Lower bounds from smaller clusters, for charges (−3, +3, +2, −2) of masses (3, 1.5, 1.5, 1) in a plane

Four point charges move in a continuous plane, with H = Σ pᵢ²/2mᵢ + Σᵢ<ⱼ qᵢqⱼ/rᵢⱼ and ħ = 1. Particles 1 to 4 have charges −3, +3, +2, −2 and masses 3, 1.5, 1.5, 1. E is the bottom of the spectrum, at zero total momentum. Labels such as 12 name groups of particles. Bound E by splitting H.

Bounds are rounded outwards (lower ones down, upper ones up), with each ν in the sums over pairs rounded down. Gaps, and percentages of them, come from the printed numbers.

If H is split into pieces, E is at least the sum of their ground energies. An attraction −g/r with kinetic energy νk²/2, where the momentum k is conjugate to the separation, has the ground energy −2g²/ν. An isolated pair has ν = 1/mᵢ + 1/mⱼ:
attracting pairs | g | ν | energy alone
12 | 9 | 1 | −162
13 | 6 | 1 | −72
24 | 6 | 5/3 | −43.2
34 | 4 | 5/3 | −19.2

Drop the repulsions (14, 23) and divide each particle's kinetic energy equally among its attractions. Rounded down, the pairs get ν₁₂ = ν₁₃ = 0.5; ν₂₄ = ν₃₄ = 5/6, so E ≥ −2[81/0.5 + 36/0.5 + 36/(5/6) + 16/(5/6)] = −592.80. Better, particle 1 gives 0.88 to 12 and 0.12 to 13; 2 gives all to 12; 3 gives 0.9 to 13 and 0.1 to 34; 4 gives 0.64 to 24 and 0.36 to 34. Then ν₁₂ = 0.96; ν₁₃ = ν₂₄ = 0.64; ν₃₄ = 0.4266, and E ≥ −2[81/0.96 + 2 × 36/0.64 + 16/0.4266] ≥ −468.77.

At zero total momentum p₁ can be eliminated, and any combination Σcₙpₙ with cⱼ − cᵢ = 1 (and c₁ = 0) is conjugate to the separation of i and j. A semidefinite program picks
k₁₂ = p₂ + 0.263p₃ + 0.452p₄, ν₁₂ = 0.94
k₁₃ = 0.15p₂ + p₃ + 0.349p₄, ν₁₃ = 0.83
k₂₄ = −0.188p₂ + 0.119p₃ + 0.812p₄, ν₂₄ = 1.071
k₃₄ = 0.056p₂ − 0.341p₃ + 0.659p₄, ν₃₄ = 0.765
To three decimals, Σνk² is 0.999p₂² + 0.999p₃² + 1.332p₄² + 0.666p₂·p₃ + 0.666p₂·p₄ + 0.666p₃·p₄, and twice the kinetic energy is p₂² + p₃² + 1.333p₄² + 0.667p₂·p₃ + 0.667p₂·p₄ + 0.667p₃·p₄. Unrounded, the latter minus the former is positive semidefinite. So E ≥ −2[81/0.94 + 36/0.83 + 36/1.071 + 16/0.765] ≥ −368.15.

A triple can also keep part of a repulsion. Each takes a positive part of the kinetic form, which fixes its three ν (rounded here, with their shares of the isolated values; the rest of each is spent in triples that lack that pair). Its energy is at least inf (hφ)/φ for its Hamiltonian h and any φ > 0 (Barta). Here log φ is a polynomial of 255 terms in compactified distances, and Bernstein expansions verify the infimum. With optimized shares:
123: potential −5.31/r₁₂ − 5.28/r₁₃ + 5.64/r₂₃, with ν₁₂ = 0.5815 (58%), ν₁₃ = 0.7119 (71%), ν₂₃ = 0.5266 (39%). Its pair 12 alone would have −96.98, and the triple is above −99.335.
124: potential −3.69/r₁₂ − 5.52/r₂₄ + 5.04/r₁₄, with ν₁₂ = 0.4169 (42%), ν₂₄ = 1.0668 (64%), ν₁₄ = 0.4274 (32%). Its pair 12 alone would have −65.32, and the triple is above −70.962.
134: potential −0.72/r₁₃ − 2.8/r₃₄ + 0.96/r₁₄, with ν₁₃ = 0.2184 (22%), ν₃₄ = 0.9050 (54%), ν₁₄ = 0.2488 (19%). Its pair 34 alone would have −17.33, and the triple is above −17.817.
234: potential −0.48/r₂₄ − 1.2/r₃₄ + 0.36/r₂₃, with ν₂₄ = 0.2383 (14%), ν₃₄ = 0.4224 (25%), ν₂₃ = 0.0374 (2.8%). Its pair 34 alone would have −6.818, and the triple is above −8.711, by a smaller φ of 71 terms.
So E ≥ −99.335 − 70.962 − 17.817 − 8.711 ≥ −196.83.

From above, 200 correlated Gaussians give E ≤ −183.38, in ball arithmetic. Relative to that energy:
pieces | E ≥ | gap | seconds
pairs, equal shares | −592.80 | 223% | –
pairs, tuned shares | −468.77 | 156% | –
pairs, mixed momenta | −368.15 | 101% | 0.02
triples | −196.83 | 7.3% | 230
Thus −196.83 ≤ E ≤ −183.38, from the row for triples. Triples close 93% of the gap that pairs leave.

The rest is uncertified. The triples' own trial energies add up to −193.64, so up to about 24% of their gap comes from bounding them, and the rest from the splitting. With the repulsions dropped, the best triples would give about −358. In the Gaussian state the repulsion is 35.1 (14) and 40.6 (23), or 41% of the pairs' gap of 184.77. Each triple's mean in that state exceeds its bound. The last column is the loss, relative to |E|, of the best splitting without that triple and its copies.
triple | mean | excess, over all copies | loss without it
123 | −95.375 | 3.960 | 31%
124 | −65.965 | 4.997 | 22%
134 | −15.311 | 2.506 | 0.92%
234 | −6.733 | 1.978 | under 0.5%

The relaxations' optimal ⟨1/r⟩, beside the Gaussian state's:
pairs | coupling | pairs' optimum | triples' optimum | Gaussians
12 | −9 | 38.3 | 32 | 34.5
13 | −6 | 28.9 | 13 | 8.89
14 | +6 | dropped | 7.0 | 5.85
23 | +6 | dropped | 7.4 | 6.76
24 | −6 | 22.4 | 10 | 6.69
34 | −4 | 20.9 | 11 | 9.59